Classical spins with compass, Dzyaloshinskii–Moriya and single-ion terms on the square bilayer, with J₁, K₁, D₁, J₁′ and A

The infinite square bilayer consists of the integer points (x, y, z) with z = 0 or 1, with metric R² = x² + y² + z². Each site has a classical unit vector S in three dimensions, and each pair of class 1 has the energy J₁ S·S′ + K₁(n·S)(n·S′) + D₁ n·(S×S′) and each pair of class 1′ has the energy J₁′ S·S′. For the separation (x, y, z) from S to S′, n is the shortest integer vector along it. Each site adds A S_z².

class | R² | example | pairs per site
1 | 1 | (0,0,0) to (1,0,0), Δz = 0 | 2
1′ | 1 | (0,0,0) to (0,0,1), Δz = ±1 | 1/2

Bound the ground-state energy per site, E₀, for (J₁, K₁, D₁, J₁′, A) = (4, 6, 3, −2, 3), (1, −3, 1, 2, 1), (−2, 6, −5, −3, 1) and (2, 1, 5, −3, −2).

Decimal bounds are rounded outwards (lower ones down, upper ones up). Gaps come from the printed bounds.

The Luttinger–Tisza method relaxes |S| = 1 on every site to ⟨|S|²⟩ = 1 on average. The energy is then a quadratic form in Fourier modes, so E₀ ≥ min λ(k), where λ is the lowest eigenvalue of Λ = ½ Σ M e^(ik·r), summed over the separations r from one sublattice to another, with M the matrix of a bond S·MS′ (and twice the single-ion matrix at r = 0). Here k·r = ux + vy, and the sublattices are those of (0,0,0) and (0,0,1). The nonzero upper entries are
Λ(1x,1x) = Λ(2x,2x) = J₁(cos u + cos v) + K₁ cos u
Λ(1x,1z) = Λ(2x,2z) = −D₁ i sin v
Λ(1x,2x) = Λ(1y,2y) = Λ(1z,2z) = (1/2)J₁′
Λ(1y,1y) = Λ(2y,2y) = J₁(cos u + cos v) + K₁ cos v
Λ(1y,1z) = Λ(2y,2z) = D₁ i sin u
Λ(1z,1z) = Λ(2z,2z) = J₁(cos u + cos v) + A

Symmetric points of the zone, with some exact eigenvalues, are:
k₁ = (0°, 0°): (4J₁ + 2K₁ − J₁′)/2 (×2), (4J₁ − J₁′ + 2A)/2, (4J₁ + 2K₁ + J₁′)/2 (×2), (4J₁ + J₁′ + 2A)/2
k₂ = (180°, 0°): (−2K₁ − J₁′)/2, (J₁′ − 2K₁)/2, (2K₁ − J₁′)/2, (2A − J₁′)/2, (2K₁ + J₁′)/2, (J₁′ + 2A)/2
k₃ = (180°, 180°): (−4J₁ − 2K₁ − J₁′)/2 (×2), (J₁′ − 4J₁ − 2K₁)/2 (×2), (2A − 4J₁ − J₁′)/2, (J₁′ + 2A − 4J₁)/2

For (4, 6, 3, −2, 3), the largest singular value of M is 10 in class 1 and 2 in class 1′, and the single-ion term is at least 0, so term by term E₀ ≥ −2·10 − (1/2)·2 = −21.
In floating point, λ = 10, −7, −15 at the symmetric points. The least found is −15, at k₃. A grid of N steps along each reciprocal period misses at most B(2π/N)²/8, where B sums bounds on Λ's second derivatives in those phases. With B = 20, the grids N = 8, 64, 8192 (refined only where needed, in interval arithmetic) each have the least λ = −15, and so prove E₀ ≥ −16.6, −15.025, −15.0001.
Collinear spins with periods (1,1,0), (1,−1,0), pointing along [1,0,0] at (0,0,0), (0,0,1); [−1,0,0] at (1,0,0), (1,0,1), have energies per site, coupling by coupling, of (−8, −6, 0, −1, 0) and E = −15. So −15.0001 ≤ E₀ ≤ −15. Relative to the size of the upper bound, the gaps were 40% (terms) and 0.00067% (Luttinger–Tisza, all from the grid and rounding).

For (1, −3, 1, 2, 1), the largest singular value of M is 2 in class 1 and 2 in class 1′, and the single-ion term is at least 0, so term by term E₀ ≥ −2·2 − (1/2)·2 = −5.
Here λ = −2, −4, −2 at the symmetric points. The least found is −4, at k₂. With B = 4, the grids N = 8, 64, 8192 each have the least λ = −4, and so prove E₀ ≥ −4.31, −4.0049, −4.0001.
Collinear spins with periods (1,0,0), (0,2,0), pointing along [1,0,0] at (0,0,0), (0,1,1); [−1,0,0] at (0,1,0), (0,0,1), have energies (0, −3, 0, −1, 0) and E = −4. So −4.0001 ≤ E₀ ≤ −4. The gaps were 25% (terms) and 0.0025% (Luttinger–Tisza, all from the grid and rounding).

For (−2, 6, −5, −3, 1), the largest singular value of M is √29 in class 1 and 3 in class 1′, and the single-ion term is at least 0, so term by term E₀ ≥ −2·√29 − (1/2)·3 ≥ −12.28.
Here λ = −9/2, −15/2, −7/2 at the symmetric points. The least found is −8.5734, at k = (180°, 63°). With B = 14, the grids N = 8, 64, 8192 have the least λ = −8.3892, −8.5726, −8.5734, and so prove E₀ ≥ −9.47, −8.590, −8.5735, in 0.1 s. The eigenvector there is elliptical, with axis ratio 0.49 on the first sublattice.
Noncoplanar spins, optimized in the 36-site cell with periods (3,3,0), (3,−3,0) (directions not listed), have energies (0.8591, −4.7392, −3.2459, −3/2, 0.1615) and E ≤ −8.4645. So −8.5735 ≤ E₀ ≤ −8.4645. The gaps were 45% (terms) and 1.3% (Luttinger–Tisza).

For (2, 1, 5, −3, −2), the largest singular value of M is √29 in class 1 and 3 in class 1′, and the single-ion term is at least −2, so term by term E₀ ≥ −2·√29 − (1/2)·3 − 2 ≥ −14.28.
Here λ = 1/2, −7/2, −15/2 at the symmetric points. The least found is −10.9262, at k = (122.3°, 122.3°). With B = 14, the grids N = 8, 64, 8192 have the least λ = −10.7236, −10.9236, −10.9262, and so prove E₀ ≥ −11.81, −10.941, −10.9263. The eigenvector there is elliptical, with axis ratio 0.88 on the first sublattice.
Coplanar spins, optimized in the 6-site cell with periods (1,1,0), (−1,2,0) (directions not listed), have energies (−1.99386, −0.23324, −6.10408, −3/2, −1.06705) and E ≤ −10.8982. So −10.9263 ≤ E₀ ≤ −10.8982. The gaps were 31% (terms) and 0.26% (Luttinger–Tisza).